Exact dimer ground states of the spin-(1, 1, 3/2) bond-alternating diamond chain

Each cell n ∈ ℤ has spins aₙ, bₙ and cₙ of lengths 1, 1 and 3/2 (ħ = 1), in that order. With Tₙ = aₙ + bₙ,

H = D + λV, D = Σₙ 0.5 Tₙ², V = Σₙ [cₙ·Tₙ₊₁ + 2 cₙ·Tₙ].

Singlets on these dimers have energy 0. Bracket the range −λ₋ ≤ λ ≤ λ₊ in which no state is lower.

Bounds are rounded outwards (lower ones down, upper ones up), but values after ≈ are rounded to the nearest. Percentages come from the printed bounds.

If C is a spin, or a sum of spins, outside a dimer of total spin T, and has length at most ℓ, then −r T²/2 ≤ C·T ≤ ℓ T²/2, with r = 1 for ℓ = ½ and ℓ + 1 otherwise, the triplet being the worst case. H ≥ 0 as long as each dimer's term in D pays for its terms in λV.

For λ > 0, the terms of V, grouped by dimer, obey (cₙ₋₁ + cₙ)·Tₙ + cₙ·Tₙ ≥ −(4 + 5/2) Tₙ²/2, so λ₊ ≥ 2/13. H is also the sum of the translates of

0.5 T₂² + λ[c₁·T₂ + 2 c₂·T₂],

which on c₁…c₂ first turns negative at |λ| = 0.3333 for total spin 0, 0.2061 for 1, 0.1624 for 2 and 0.5840 for 3 (and no sooner for any other), so λ₊ ≥ 0.162.

Any state with ⟨λV⟩ < 0 wins once |λ| > ⟨D⟩/|⟨V⟩|. Trial states that gained little or nothing are left out. As a product state that repeats every two cells, couple a₁ with b₁ to a singlet, so that ⟨a₁·b₁⟩ = −2; couple c₁ with a₂ to total spin ½, pointing up, so that ⟨c₁·a₂⟩ = −5/2, ⟨cᶻ₁⟩ = 5/6 and ⟨aᶻ₂⟩ = −1/3; likewise c₂ with b₂, pointing up. Per cell this has ⟨D⟩ = 19/18 and ⟨V⟩ = −25/6, so λ₊ ≤ 19/75 ≈ 0.2533. The best state of a finite run, with singlets and unpolarized lone spins elsewhere, gives λ₊ ≤ 1/5 on a₁b₁c₁ (total spin ½) and 0.1624 on c₁…c₂ (2). Sharing each term among its copies in a cluster, equally or optimally, gives these lower bounds on λ₊:

best cluster tried of each length | equal shares | optimized | short of 0.1624 by | time
c₁…c₂ | 0.1623 | 0.1623 | 0.062% | 0.02 s

So 0.1623 ≤ λ₊ ≤ 0.1624. The lower bound comes from the row c₁…c₂, and the upper from the finite run c₁…c₂, by separate certificates that are not printed.

For λ < 0, the terms of −V, grouped by dimer, obey −(cₙ₋₁ + cₙ)·Tₙ − cₙ·Tₙ ≥ −(3 + 3/2) Tₙ²/2, so λ₋ ≥ 2/9.

As a product state that repeats every cell, point a₁, b₁, c₁ up. Per cell this has ⟨D⟩ = 3 and ⟨V⟩ = 9, so λ₋ ≤ 1/3. Finite runs give λ₋ ≤ 2/9 on c₁…c₂ (total spin 4). So λ₋ = 2/9 exactly. The upper bound comes from the finite run c₁…c₂, by a separate certificate that is not printed.